The first gap of a non-separable two-dimensional optical lattice, without searching the zone

An atom in the infinite continuum has H = −(∂x² + 0.75∂y²) + V, of period 2π in each coordinate, with

V = −0.6 C₁ − 0.6 C₂ + 0.6 C₃ − 0.5 C₄
C₁ = cos x
C₂ = cos y
C₃ = cos x cos 2y
C₄ = cos 2x cos 2y

All quantities are dimensionless, and Eₙ(k) is the nth Bloch level. Bound Δ = min E₂(k) − max E₁(k).

Bounds are rounded outwards (lower ones down, upper ones up). Percentages and bounds on Δ come from the printed numbers.

First compare with separable potentials. For factors in [−1, 1], a product falls short of 1 by at most the sum of their shortfalls, and is at most the mean of their squares. Both bounds are exact at the origin:

−1 + cos x + cos 2y ≤ C₃ ≤ 1/2 + (1/4) cos 2x + (1/4) cos 4y
−1 + cos 2x + cos 2y ≤ C₄ ≤ 1/2 + (1/4) cos 4x + (1/4) cos 4y
V ≥ V₋ = −0.85 − 0.125 cos 4x − 0.6 cos y + 0.6 cos 2y − 0.125 cos 4y
V ≤ V₊ = 0.8 − 0.6 cos x − 0.35 cos 2x − 0.6 cos y − 0.5 cos 2y + 0.15 cos 4y

Their bands are sums of one-dimensional bands, whose edges are periodic or antiperiodic levels. Leaving out the constants:

axis | V₋: band 1 starts above | V₋: band 2 starts above | V₊: band 1 ends below
x | −0.001 | 0.249 | −0.152
y | −0.183 | 0.226 | −0.285

So E₁ ≤ 0.8 − 0.152 − 0.285 = 0.363 and, exciting along x, E₂ ≥ −0.85 + 0.249 − 0.183 = −0.784. These bounds overlap, so they don't decide whether there is a gap.

Next put walls at x, y = ±π. Every Bloch state is allowed by free (Neumann) walls, and every state within hard (Dirichlet) walls obeys any Bloch condition. So at all k, E₂ is at least the second free level N₂, and E₁ at most the first hard level D₁. The box's states separate by parity. Term by term V ≥ −(0.6×1 + 0.6×1 + 0.6×1 + 0.5×1) = −2.3, and subdividing the cell proves V ≥ v = −1.11.

The factor cosⁿ(x/2) vanishes on the walls, and has ⟨−∂x²⟩ = n²/(8n − 4) and ⟨cos hx⟩ = n!²/[(n − h)!(n + h)!]. The product with n = 2 and 1 has kinetic energy 1/3 + 3/16, and ⟨C₁⟩ = 2/3, ⟨C₂⟩ = 1/2, ⟨C₃⟩ = 0 and ⟨C₄⟩ = 0. So D₁ ≤ −0.179.

N₂ is the least of the second all-even free level and the other parities' lowest ones. To see how one is bounded, take the lowest that is odd only in y.

function | kinetic energy t | mean square
f₁ = sin(y/2) | 0.1875 | 1/2
f₂ = cos x sin(y/2) | 1.1875 | 1/4
f₃ = sin(3y/2) | 1.6875 | 1/2
f₄ = cos x sin(3y/2) | 2.6875 | 1/4
f₅ = cos 2x sin(y/2) | 4.1875 | 1/4
f₆ = sin(5y/2) | 4.6875 | 1/2
f₇ = cos 2x sin(3y/2) | 5.6875 | 1/4
f₈ = cos x sin(5y/2) | 5.6875 | 1/4
f₉ = cos 2x sin(5y/2) | 8.6875 | 1/4
f₁₀ = cos 3x sin(3y/2) | 10.6875 | 1/4
f₁₁ = cos 3x sin(5y/2) | 13.6875 | 1/4

C₁f₁ = f₂
C₂f₁ = −(1/2) f₁ + (1/2) f₃
C₃f₁ = −(1/2) f₄ + (1/2) f₈
C₄f₁ = −(1/2) f₇ + (1/2) f₉
Vf₁ = 0.3 f₁ − 0.6 f₂ − 0.3 f₃ − 0.3 f₄ + 0.25 f₇ + 0.3 f₈ − 0.25 f₉
C₁f₂ = (1/2) f₁ + (1/2) f₅
C₂f₂ = −(1/2) f₂ + (1/2) f₄
C₃f₂ = −(1/4) f₃ + (1/4) f₆ − (1/4) f₇ + (1/4) f₉
C₄f₂ = −(1/4) f₄ + (1/4) f₈ − (1/4) f₁₀ + (1/4) f₁₁
Vf₂ = −0.3 f₁ + 0.3 f₂ − 0.15 f₃ − 0.175 f₄ − 0.3 f₅ + 0.15 f₆ − 0.15 f₇ − 0.125 f₈ + 0.15 f₉ + 0.125 f₁₀ − 0.125 f₁₁

Orthogonal to f₁ and f₂, H ≥ t + v ≥ 1.6875 − 1.11 = 0.5775. So E = 0.03 is a lower bound if the Schur complement of H − E on f₁ and f₂ is nonnegative. Each other function lowers that by at most the product of its couplings over t + v − E, which leaves 1/2 × [[a, b], [b, c]], with
a = 0.4575 − 0.09/0.5475 − 0.045/1.5475 − 0.07625/4.5475 − 0.03125/7.5475 ≥ 0.243
c = 0.72875 − 0.0225/0.5475 − 0.0153125/1.5475 − 0.045/3.0475 − 0.0225/3.5475 − 0.0190625/4.5475 − 0.01125/7.5475 − 0.0078125/9.5475 − 0.0078125/12.5475 ≥ 0.649
|b| = |−0.3 − 0.045/0.5475 − 0.02625/1.5475 + 0.0375/4.5475 + 0.01875/7.5475| ≤ 0.389
As a > 0 and ac ≥ b², this level is at least 0.03. That is above the −0.784 from V₋.

In large bases of sines and cosines, Ritz's method and a Schur complement, with V ≥ −1.11 on the omitted functions, give:

walls | first function | its energy | lowest level | second level
free | 1 | 0 | [−0.345, −0.344] | [0.742, 0.743]
free | sin(y/2) | 0.4875 | [0.18607, 0.18608] | –
free | sin(x/2) | 0.55 | [0.243, 0.244] | –
free | sin(x/2) sin(y/2) | 1.0375 | [0.894, 0.895] | –
hard | cos(x/2) cos(y/2) | −0.1625 | [−0.21918, −0.21917] | –

So N₂ ≥ 0.18607, from the sin(y/2) level, D₁ ≤ −0.21917, and Δ ≥ 0.40524. Conversely, E₂ ≤ 0.18608 at k = (0, 1/2) and E₁ ≥ −0.21918 at (1/2, 1/2), so Δ ≤ 0.40526. Reflected in the walls, a box's states are Bloch states, and here the walls lose nothing within the precision. Smaller bases, with at least one function for each level, fall short of that upper bound on Δ as follows.

kinetic energy up to | free functions | N₂ ≥ | D₁ ≤ | Δ ≥ | relative shortfall | time
1 | 7 | −0.24 | −0.16 | −0.08 | 120% | 8 ms
2.5 | 13 | 0.140 | −0.212 | 0.352 | 13% | 16 ms
5 | 24 | 0.1851 | −0.2161 | 0.4012 | 1.0% | 8 ms
10 | 44 | 0.1860 | −0.2180 | 0.4040 | 0.31% | 11 ms
20 | 82 | 0.18607 | −0.21917 | 0.40524 | 0.0049% | 11 ms

Moving one pair of walls to 0 and 2π gives N₂ ≥ −0.263 and D₁ ≤ 0.273 for x; N₂ ≥ −0.304 and D₁ ≤ 0.244 for y. Each of these fails to separate the bands.